Two electrons in an oblate quantum dot

Two electrons in a trap with frequencies 1, 1 and 1.5 have the relative Hamiltonian H = p² + ¼[x² + y² + 2.25z²] + λ/r on ℝ³, in oscillator units, with λ = 9. E₁ ≤ E₂ ≤ … are its singlet levels that are even in z, with angular momentum 2 about that axis.

Bounds, including ρ, are rounded outwards (lower ones down, upper ones up). Gaps come from the printed numbers.

At λ = 0, the levels 1.5(i + ½) + (j + 1), with i even and j = 2, 4, …, begin with 3.75 at (0, 2), 5.75 at (0, 4), 6.75 at (2, 2), 7.75 at (0, 6), 8.75 at (2, 4), 9.75 at (0, 8), 9.75 at (4, 2) and 10.75 at (2, 6). The tangent 9/r ≥ 13.5/3.16 − 4.5r²/3.16³ takes 0.5704 off each squared trap frequency, leaving modes 1.2960 and 0.6554. So E₁ ≥ 6.886 from 4.2722 + 0.5 × 1.2960 + 3 × 0.6554 and E₂ ≥ 8.197 from 4.2722 + 0.5 × 1.2960 + 5 × 0.6554.

Trial functions are rᵏ Y(l, m = 2) exp(−0.3r²), with θ the angle from the z axis and |l| ≤ k ≤ D. H sends rᵏ to [l(l + 1) − k(k + 1)]rᵏ⁻² + λrᵏ⁻¹ + (1.2k + 1.8)rᵏ + (−0.11 + 0.3125 cos²θ)rᵏ⁺², and between l = 2, 4 and 6, cos²θ has diagonal 1/7, 31/77, 5/11 and couplings √(4/147) and √(224/4719).

Levels rise with λ, and if Eₙ₊₁ ≥ ρ, a state with mean η < ρ and variance σ² proves Eₙ ≥ η − σ²/(ρ − η). So start from E₈ ≥ 10.75, and raise λ while the Ritz value of E₇ (D = 28) stays under that.
λ | Ritz values just below η | η − σ²/(ρ − η) | from here on
2.75 | 7.72, 8.73, 9.63, 10.62 | 10.6785 − (8.8×10⁻¹⁵)/(10.75 − 10.6785) | E₇ ≥ 10.678
2.75 | 6.80, 7.72, 8.73, 9.63 | 10.6200 − (5.0×10⁻¹⁶)/(10.678 − 10.6200) | E₆ ≥ 10.619
5.75 | 6.04, 7.87, 8.72, 9.75 | 10.5492 − (5.2×10⁻¹⁶)/(10.619 − 10.5492) | E₅ ≥ 10.549
8 | 6.84, 8.64, 9.45 | 10.4735 − (6.7×10⁻¹⁶)/(10.549 − 10.4735) | E₄ ≥ 10.473

At λ = 9, take ρ = 10.473. On the lowest three Ritz vectors, each negative eigenvalue μ of H − ρ against (H − ρ)² gives one of Lehmann's lower bounds ρ + 1/μ, from E₃ down. E₁'s gap is relative to its Coulomb shift 3.43.
D | functions | E₃ | E₂ | E₁ | σ² for E₁ | gap | time
4 | 4 | [8.03, 10.11] | [7.24, 9.64] | [6.39, 7.24] | 0.21 | 25% | 7 ms
6 | 9 | [9.57, 9.80] | [8.80, 9.03] | [7.1809, 7.1857] | 0.014 | 0.14% | 9 ms
8 | 16 | [9.743, 9.763] | [8.950, 8.969] | [7.18348, 7.18365] | 0.00054 | 0.0050% | 10 ms
12 | 36 | [9.760411, 9.760451] | [8.964831, 8.964865] | [7.18358831, 7.18358844] | 4.1×10⁻⁷ | 3.8×10⁻⁶% | 20 ms
16 | 64 | [9.760447940, 9.760447977] | [8.964860349, 8.964860379] | [7.183588405, 7.183588406] | 2.0×10⁻¹⁰ | 2.9×10⁻⁸% | 40 ms
For E₁ alone, ρ = 8.197 would have served too. E₁'s trial state has weights 0.9487, 0.0493, 0.0019 in l = 2, 4, 6, and under 0.0001 in each other l.